Weighted clusters for the spin-1/2 XXZ model in a field on the Shastry–Sutherland lattice, J = (1, 0.2), Δ = 3, h = 3

Spins 1/2 sit on the infinite Shastry–Sutherland lattice (a square lattice with orthogonal diagonal dimers, equivalent to the tiling 3².4.3.4). Its 2D cell has four sites (A1 to A4), and A2(−1,0) is A2 shifted by (−1,0) cells. Each cell's ten bonds form two symmetry classes:
class 1, J₁ = 1: A1–A2, A1–A2(−1,0), A1–A3, A1–A3(0,1), A2–A4, A2–A4(0,1), A3–A4, A3–A4(−1,0) (making a connected net)
class 2, J₂ = 0.2: A1–A4(−1,1), A2–A3 (making dimers)
H = Σ J (SˣᵢSˣⱼ + SʸᵢSʸⱼ + Δ SᶻᵢSᶻⱼ) − h Σ Sᶻᵢ counts each bond once, with Δ = 3, h = 3 and ħ = 1. Bound the ground-state energy per site, e.

Bounds are rounded outwards (lower ones down, upper ones up). Gaps and percentages come from the printed numbers.

Let t₁, t₂ be the means of ⟨SˣSˣ + SʸSʸ⟩ over each class, z₁, z₂ those of ⟨SᶻSᶻ⟩ over each class and m that of ⟨Sᶻ⟩ over the sites. Then e = 2t₁ + 0.1 t₂ + 6z₁ + 0.3 z₂ − 3m. Let each bond take the field (5/7)|J| from each end. One bond splits by its total Sᶻ, with levels −1.25, −0.25, 1/28, 41/28 in class 1; −0.25, −0.05, 1/140, 41/140 in class 2. Term by term, e ≥ −2 × 1.25 − (1/2) × 0.25 = −2.6250.

Any state bounds e from above. These repeat a unit along the given cell vectors, perhaps with commuting or disjoint gates on top, so that interval arithmetic can evaluate them on the infinite lattice.
optimized unit | repeated by | e ≤
four unentangled spins | (1,0) (0,1) | −1.425 + 10⁻⁶
four spins with 10 commuting gates exp(−iθSᶻSᶻ), one a bond, in local axes | (1,0) (0,1) | −1.4822
one 16-site cluster | (2,0) (0,2) | −1.4691
one 16-site cluster joined by three 4-site gates | (2,0) (0,2) | −1.4836

For Anderson's cluster bound, spread one cell's total couplings, 8 for t₁, 0.4 for t₂, 24 for z₁, 1.2 for z₂ and −12 for m, over the matching terms in a cluster, to make an operator W. Averaged over its symmetry copies, ⟨W⟩ = 4e in the ground state, so e ≥ λ/4 for its lowest eigenvalue λ. The weights can be tuned, and other terms added with weights that cancel over equivalent places, since neither changes that average. These are six of 50 clusters tried with tuned weights, each the best trade-off of bound and simplicity in its size range, except V, picked as a weaker contrast:
I, A1 with four of its five neighbours: A1, A2, A3, A2(−1,0), A3(0,1)
II, A1 with its five neighbours and one further site: A1, A4(−1,1), A2, A3, A4, A2(−1,0), A3(0,1)
III, A1 with its five neighbours and three further sites: A1, A4(−1,1), A2, A3, A4, A2(−1,0), A3(0,1), A4(−1,0), A4(0,1)
IV, a class-1 square with its eight neighbours: A1, A2, A4(0,1), A3(0,1), A3, A1(1,0), A2(0,1), A4(−1,1), A4, A1(0,1), A2(−1,0), A3(1,1)
V, a class-2 bond with its six neighbours and four further sites: A1, A4(−1,1), A2(−1,0), A3(0,1), A2, A3, A2(−1,1), A3(−1,1), A4, A1(−1,1), A2(0,1), A3(−1,0)
VI, a class-2 bond with its six neighbours and six further sites: A1, A4(−1,1), A2(−1,0), A3(0,1), A2, A3, A2(−1,1), A3(−1,1), A4, A1(−1,1), A1(−1,0), A1(0,1), A4(−1,0), A4(0,1)

The table has certified lower bounds on e, with the number of free weights in brackets. The gap is from a row's best bound to the best trial state's energy, relative to that energy's magnitude, 1.4836.
cluster | sites | bonds by class | equal weights | tuned weights | added pair terms | added three-site terms | gap | seconds
I | 5 | 4+1 | −2.4334 | −1.5653 (4) | none free | none free | 5.5% | 0.2
II | 7 | 8+2 | −1.7759 | −1.5160 (12) | −1.5137 (14) | −1.4937 (28) | 0.68% | 0.6
III | 9 | 12+2 | −1.6950 | −1.5065 (17) | −1.5037 (29) | −1.4883 (103) | 0.32% | 5
IV | 12 | 16+4 | −1.5304 | −1.4981 (8) | −1.4976 (16) | −1.4849 (76) | 0.088% | 27
V | 12 | 12+5 | −2.0427 | −1.5085 (12) | −1.5061 (20) | −1.4865 (53) | 0.20% | 21
VI | 14 | 20+3 | −1.7312 | −1.4961 (14) | −1.4954 (32) | not run | 0.80% | 16
On IV, tuned weights close 69% of the gap from −1.5304, added pair terms 1.1% and added three-site terms 27%.

Number the sites of IV from 1 to 12. Each row's terms share its weight evenly.
for | terms | equal weight | mean in a ground state of that W | tuned weight
t₁ | 1–2, 1–4, 2–3, 3–4 | 2 | −0.067 | 3
t₁ | 1–5, 2–6, 3–7, 4–8 | 2 | −0.094 | 2.2
t₁ | 1–11, 2–9, 3–12, 4–10 | 2 | −0.088 | 2.4
t₁ | 5–9, 6–12, 7–10, 8–11 | 2 | −0.182 | 0.4
t₂ | 1–8, 2–5, 3–6, 4–7 | 0.4 | 0.022 | 0.4
z₁ | 1–2, 1–4, 2–3, 3–4 | 6 | −0.229 | 15.9
z₁ | 1–5, 2–6, 3–7, 4–8 | 6 | −0.226 | 4
z₁ | 1–11, 2–9, 3–12, 4–10 | 6 | −0.225 | 2.7
z₁ | 5–9, 6–12, 7–10, 8–11 | 6 | −0.242 | 1.4
z₂ | 1–8, 2–5, 3–6, 4–7 | 1.2 | 0.217 | 1.2
m | 1, 2, 3, 4 | −4 | 0.000 | −8.1
m | 5, 6, 7, 8 | −4 | 0.000 | −2
m | 9, 10, 11, 12 | −4 | 0.000 | −1.9
Equal weights let t₁ be −0.182 on 5–9 but −0.067 on the equivalent 1–2. Tuning gives these two terms the weights 0.10 and 0.75, and both means become −0.075 in a mixture of the tuned W's lowest states. For total Sᶻ = −2, −1, 0, 1, 2, W's lowest levels are −4.0790, −5.0296, −5.9929, −5.9826, −5.9830, and no other sector goes below the least of them. With these rounded weights, interval Cholesky factorization proves W ≥ −5.9929, so e ≥ −1.4983. The table's −1.4981 comes from a separate certificate, with the weights tuned to seven decimals.

The best lower bound is the table's entry for IV with added three-site terms, whose certificate isn't printed. So −1.4849 ≤ e ≤ −1.4836. Diagonalizing 16 sites with periods (2,0) (0,2) gives an uncertified −1.4842.

Retuning cluster IV, without added terms, at other values of h gives these bounds, beside some of its uncertified means:
h | e ≥ | m
0 | −1.4856 | 0.00
1 | −1.4869 | 0.003
2 | −1.4914 | 0.01
4 | −1.5073 | 0.01
5 | −1.5569 | 0.17
7 | −2.0624 | 0.33
Used as a trial state at another h, the original ground state has energy e + (−m)(h − 3), which can't be below that row's bound. Since e ≤ −1.4836, h = 4 gives m ≤ (−1.5073 + 1.4836)/(−1) ≤ 0.024 and h = 0 gives m ≥ (−1.4856 + 1.4836)/3 ≥ −0.001.